Order of two Bloch levels at Γ in a rectangular lattice with plane group p2mg

A particle in the infinite continuum has H = −∇² + V, with

V = −0.5 C₁ + 0.3 C₂
C₁ = sin x sin y
C₂ = sin x sin 2y

The coordinates are the phases bᵢ·r of the cell's reciprocal basis, so ∇² = ∂x² + 1.5∂y², with energies in units of ħ²b₁²/2m. Reciprocal vectors G = (h, j) have integer entries, and |G|² = h² + 1.5j².

At Bloch vector k = (0, 0), sector A is even under (x, y) → (−x + π, y), and odd under (x + π, −y). Sector B is even under (−x, −y), and odd under (−x + π, y). Bound their lowest levels, E_A and E_B, and Δ = E_B − E_A.

Bounds are rounded outwards (lower ones down, upper ones up). Percentages, and bounds on Δ for this V, come from the printed numbers.

Term by term V ≥ −(0.5×1 + 0.3×1) = −0.8, and subdividing the cell proves V ≥ v = −0.694.

Sector A has symmetrized waves of kinetic energy 1, 1.5, 2.5, …, of which eight are needed.

function | kinetic energy t | mean square
f₁ = sin x | 1 | 1/2
f₂ = sin y | 1.5 | 1/2
f₃ = sin x cos y | 2.5 | 1/4
f₄ = cos 2x sin y | 5.5 | 1/4
f₅ = sin 2y | 6 | 1/2
f₆ = sin x cos 2y | 7 | 1/4
f₇ = cos 2x sin 2y | 10 | 1/4
f₈ = sin x cos 3y | 14.5 | 1/4

C₁f₁ = (1/2) f₂ − (1/2) f₄
C₂f₁ = (1/2) f₅ − (1/2) f₇
Vf₁ = −0.25 f₂ + 0.25 f₄ + 0.15 f₅ − 0.15 f₇
C₁f₂ = (1/2) f₁ − (1/2) f₆
C₂f₂ = (1/2) f₃ − (1/2) f₈
Vf₂ = −0.25 f₁ + 0.15 f₃ + 0.25 f₆ − 0.15 f₈

So f₁ has energy θ = 1, and squared couplings (after normalization) w₂ = 0.25² = 0.0625, w₄ = 0.25²/2 = 0.03125, w₅ = 0.15² = 0.0225 and w₇ = 0.15²/2 = 0.01125. Orthogonal to f₁ and f₂, H ≥ t + v ≥ 2.5 − 0.694 = 1.806. So E = 0.881 is a lower bound if the Schur complement of H − E on f₁ and f₂ is nonnegative. Each other function lowers that by at most the product of its couplings over t + v − E, which leaves 1/2 × [[a, b], [b, c]], with
a = 0.119 − 0.03125/3.925 − 0.0225/4.425 − 0.01125/8.425 ≥ 0.1046
c = 0.619 − 0.01125/0.925 − 0.03125/5.425 − 0.01125/12.925 ≥ 0.6002
b = −0.25
As a > 0 and ac ≥ b², E_A ≥ 0.881. From above, f₁ + u f₂ has energy (1 − 0.5 u + 1.5 u²)/(1 + u²), and u = 0.41 gives E_A ≤ 0.897.

Sector B starts at t = 1, 2.5, 5.5, …, of which ten are needed.

function | t | mean square
g₁ = cos x | 1 | 1/2
g₂ = cos x cos y | 2.5 | 1/4
g₃ = sin 2x sin y | 5.5 | 1/4
g₄ = cos x cos 2y | 7 | 1/4
g₅ = cos 3x | 9 | 1/2
g₆ = sin 2x sin 2y | 10 | 1/4
g₇ = cos 3x cos y | 10.5 | 1/4
g₈ = cos x cos 3y | 14.5 | 1/4
g₉ = cos 3x cos 2y | 15 | 1/4
g₁₀ = cos 3x cos 3y | 22.5 | 1/4

C₁g₁ = (1/2) g₃
C₂g₁ = (1/2) g₆
Vg₁ = −0.25 g₃ + 0.15 g₆
C₁g₃ = (1/4) g₁ − (1/4) g₄ − (1/4) g₅ + (1/4) g₉
C₂g₃ = (1/4) g₂ − (1/4) g₇ − (1/4) g₈ + (1/4) g₁₀
Vg₃ = −0.125 g₁ + 0.075 g₂ + 0.125 g₄ + 0.125 g₅ − 0.075 g₇ − 0.075 g₈ − 0.125 g₉ + 0.075 g₁₀

Here θ = 1, and w₃ = 0.25²/2 = 0.03125 and w₆ = 0.15²/2 = 0.01125. Keeping g₁ and g₃, with E = 0.9916 below 2.5 − 0.694:
a = 0.0084 − 0.01125/8.3144 ≥ 0.00704
c = 2.2542 − 0.0028125/0.8144 − 0.0078125/5.3144 − 0.015625/7.3144 − 0.0028125/8.8144 − 0.0028125/12.8144 − 0.0078125/13.3144 − 0.0028125/20.8144 ≥ 2.24587
b = −0.125
As a > 0 and ac ≥ b², E_B ≥ 0.9916. From above, g₁ + u g₃ has energy (1 − 0.25 u + 2.75 u²)/(1 + 0.5 u²), and u = 0.055 gives E_B ≤ 0.9931.

So far 0.0946 ≤ Δ ≤ 0.1121, which already puts A lower. Now let P project on a sector's n functions of least kinetic energy, listed above or not. Ritz's upper bound ignores the rest. Schur's lower bound keeps the couplings to them, but lowers V to −0.694 among them. Aronszajn's lowers W = V + 0.694 ≥ 0 to WP(PWP)⁻¹PW, and also bounds the second level, which Temple's inequality needs.

sector | n | Ritz (upper) | Schur | Aronszajn | Temple | (upper − best lower)/splitting | time
A | 1 | 1.00 | 0.63 | 0.69 | 0.32 | 286% | 5 ms
A | 3 | 0.896 | 0.881 | 0.882 | 0.802 | 13% | 4 ms
A | 7 | 0.8847 | 0.8832 | 0.8832 | 0.8665 | 1.4% | 4 ms
A | 16 | 0.88330133 | 0.88330042 | 0.88330043 | 0.88327092 | 0.00083% | 4 ms
B | 1 | 1.0000 | 0.9904 | 0.9905 | 0.9472 | 8.8% | 3 ms
B | 3 | 0.9931 | 0.9916 | 0.9916 | 0.9854 | 1.4% | 3 ms
B | 7 | 0.9917920 | 0.9917875 | 0.9917876 | 0.9917487 | 0.0041% | 4 ms
B | 16 | 0.99178781 | 0.99178777 | 0.99178777 | 0.99178725 | 3.7×10⁻⁵% | 4 ms

Hence 0.10848644 ≤ Δ ≤ 0.10848738, and A is lower. Among all the levels at this k (uncertified), E_A is band 2 and E_B is band 3.

First-order perturbation theory gives Δ = 0, missing the splitting. Second order gives 1 − 0.0625/0.5 − 0.03125/4.5 − 0.0225/5 − 0.01125/9 ≈ 0.8623056 for A, which is provably too low, by about 19% of |Δ|. For B it gives 1 − 0.03125/4.5 − 0.01125/9 ≈ 0.9918056, which is provably too high, by about 0.016% of |Δ|.

With λV in place of V, the two unrounded second-order sums predict Δ ≈ 0.1295 λ².

λ | predicted | certified Δ
−1 | 0.130 | [0.108, 0.109]
0.25 | 0.00809 | [0.00797, 0.00798]
0.5 | 0.0324 | [0.0306, 0.0307]
1 | 0.130 | [0.108, 0.109]
2 | 0.518 | [0.329, 0.330]
4 | 2.07 | [0.853, 0.854]